Counting the levels of the attractive Hellmann potential

In the continuum in three dimensions, H = −½∇² + V(r) in atomic units, with V(r) = −(1 + 4e^(−0.2r))/r. For E = −0.006, −0.01 and −0.08, limit the number N(ℓ) of levels below E with angular momentum ℓ, and the total Σ(2ℓ + 1)N(ℓ).

Limits and their constants are rounded outwards to the digits shown (lower ones down, upper ones up), before being turned into whole counts. The tables' limits and the percentages come from the printed numbers.

In t = ln r, N(ℓ) counts the levels of −d²/dt² − q below −λ², where λ = ℓ + ½ and q = r²(E − V)/0.5. At E = −0.006, q = r(2 − 0.012r + 8e^(−0.2r)), which peaks at r ≈ 83 and vanishes at 167. As q ≤ 83.34 ≤ 9.5², only ℓ ≤ 8 can count (Hardy). Each nodal interval needs its own share of ∫q₊^p dt, where q₊ = max(q, 0) (Bargmann for p = 1, otherwise Glaser–Martin–Grosse–Thirring):
∫q₊ dt ≈ 206.67, times 1/2, gives N ≤ 103.4/λ
∫q₊² dt ≈ 10411, times 3/16, gives N ≤ 1953/λ³
∫q₊⁴ dt ≈ 4.5315×10⁷, times 945/8192, gives N ≤ 5228000/λ⁷
∫√q₊ dt ≈ 36.480, times 2/π, gives N ≤ 23.23, as V is monotonic (Calogero–Cohn)
Solvable wells in t, with y ∝ r^b, give both limits. Morse's c + A(2y − y²) has ⌈(√A − √(λ² − c))/|b| − ½⌉ levels. A negative count means none. Interval arithmetic proves:
(a) Aimed at ℓ = 0, y = r/83 allows q ≥ 83(2y − y²), so N ≥ ⌈8.610 − λ⌉.
(b) Aimed at ℓ = 6, y = r/83 allows q ≤ 17.34 + 66(2y − y²), so N ≤ ⌈7.625 − √(λ² − 17.34)⌉ for λ² > 17.34.
(c) Aimed at ℓ = 0, y = (r/71)^(2/3) allows q ≤ 87(2y − y²), so N ≤ ⌈13.492 − 3λ/2⌉.
The table has the three integral limits that depend on λ, which are to be rounded down, and the lettered ones, which are to be rounded up. Then come the range that all the limits prove, Calogero and Cohn's included, and the true N from a validated node count.
ℓ | p=1 | p=2 | p=4 | (a) | (b) | (c) | proved | N
0 | 206.8 | 15700 | 670000000 | 8.11 | none | 12.75 | 9–13 | 11
1 | 68.94 | 579 | 306000 | 7.11 | none | 11.25 | 8–12 | 10
2 | 41.4 | 125 | 8570 | 6.11 | none | 9.75 | 7–10 | 9
3 | 29.6 | 45.6 | 813 | 5.11 | none | 8.25 | 6–9 | 7
4 | 22.98 | 21.5 | 140 | 4.11 | 5.92 | 6.75 | 5–6 | 6
5 | 18.8 | 11.8 | 34.4 | 3.11 | 4.04 | 5.25 | 4–5 | 4
6 | 15.91 | 7.12 | 10.7 | 2.11 | 2.64 | 3.75 | 3 | 3
7 | 13.8 | 4.63 | 3.92 | 1.11 | 1.39 | 2.25 | 2 | 2
8 | 12.2 | 3.19 | 1.64 | 0.11 | 0.22 | 0.75 | 1 | 1
The total, 319, is bracketed by 9 + 24 + 35 + 42 + 45 + 44 + 39 + 30 + 17 = 285 and 13 + 36 + 50 + 63 + 54 + 55 + 39 + 30 + 17 = 357. For ℓ ≤ 8, Bargmann alone allows 1808, and all the integrals 831. Numerically, as λ rises from ½, N drops at λ ≈ 1.05, 1.89, 2.66, 3.37, 4.03, 4.62, 5.15, 5.78, 6.66, 7.63 and 8.63. These have Σλ ≈ 51.47 and Σλ³ ≈ 1941, which are 50% and 99% of their Lieb–Thirring limits, 103.4 and 1953.

At E = −0.01, q = r(2 − 0.02r + 8e^(−0.2r)), which peaks at r ≈ 50 and vanishes at 100. As q ≤ 50.02 ≤ 7.5², only ℓ ≤ 6 can count. The integrals are about 140.00, 4453.33, 6757400 and 30.052, so N ≤ 70.01/λ, 835.1/λ³, 779600/λ⁷ and 19.14.
(a) Aimed at ℓ = 0, y = r/50 allows q ≥ 50(2y − y²), so N ≥ ⌈6.571 − λ⌉.
(b) Aimed at ℓ = 4, y = r/46 allows q ≤ 17.45 + 34(2y − y²), so N ≤ ⌈5.331 − √(λ² − 17.45)⌉ for λ² > 17.45.
(c) Aimed at ℓ = 0, y = (r/39)^(2/3) allows q ≤ 58(2y − y²), so N ≤ ⌈10.924 − 3λ/2⌉.
ℓ | p=1 | p=2 | p=4 | (a) | (b) | (c) | proved | N
0 | 140.1 | 6690 | 99800000 | 6.07 | none | 10.18 | 7–11 | 9
1 | 46.7 | 248 | 45700 | 5.07 | none | 8.68 | 6–9 | 8
2 | 28.1 | 53.5 | 1280 | 4.07 | none | 7.18 | 5–8 | 7
3 | 20.1 | 19.5 | 122 | 3.07 | none | 5.68 | 4–6 | 5
4 | 15.6 | 9.17 | 20.9 | 2.07 | 3.66 | 4.18 | 3–4 | 4
5 | 12.8 | 5.02 | 5.13 | 1.07 | 1.76 | 2.68 | 2 | 2
6 | 10.8 | 3.05 | 1.60 | 0.07 | 0.36 | 1.18 | 1 | 1
The total, 174, is bracketed by 7 + 18 + 25 + 28 + 27 + 22 + 13 = 140 and 11 + 27 + 40 + 42 + 36 + 22 + 13 = 191.

At E = −0.08, q = 2r − 0.16r² + 8r e^(−0.2r), which peaks at r ≈ 5.5 and vanishes at 15.0. As q ≤ 20.81 ≤ 5.5², only ℓ ≤ 4 can count. The integrals are about 50.009, 718.58, 218455 and 16.476, so N ≤ 25.01/λ, 134.8/λ³, 25210/λ⁷ and 10.49.
(a) Aimed at ℓ = 3, y = r/5.5 allows q ≥ −0.2 + 21(2y − y²), so N ≥ ⌈4.082 − √(λ² + 0.2)⌉.
(b) Aimed at ℓ = 0, y = r/5.9 allows q ≥ 20(2y − y²), so N ≥ ⌈3.972 − λ⌉.
(c) Aimed at ℓ = 0, y = (r/6.4)^(3/4) allows q ≤ 22(2y − y²), so N ≤ ⌈5.754 − 4λ/3⌉.
ℓ | p=1 | p=2 | p=4 | (a) | (b) | (c) | proved | N
0 | 50.1 | 1080 | 3230000 | 3.41 | 3.47 | 5.09 | 4–6 | 5
1 | 16.7 | 39.95 | 1480 | 2.51 | 2.47 | 3.76 | 3–4 | 4
2 | 10.1 | 8.63 | 41.4 | 1.54 | 1.47 | 2.43 | 2–3 | 3
3 | 7.15 | 3.15 | 3.92 | 0.55 | 0.47 | 1.09 | 1–2 | 1
4 | 5.56 | 1.48 | 0.68 | −0.45 | −0.53 | −0.24 | 0 | 0
The total, 39, is bracketed by 4 + 9 + 10 + 7 = 30 and 6 + 12 + 15 + 14 = 47.

Where the rounded working above lands on a short decimal, the bound is taken one unit further out, to allow for the digits not shown.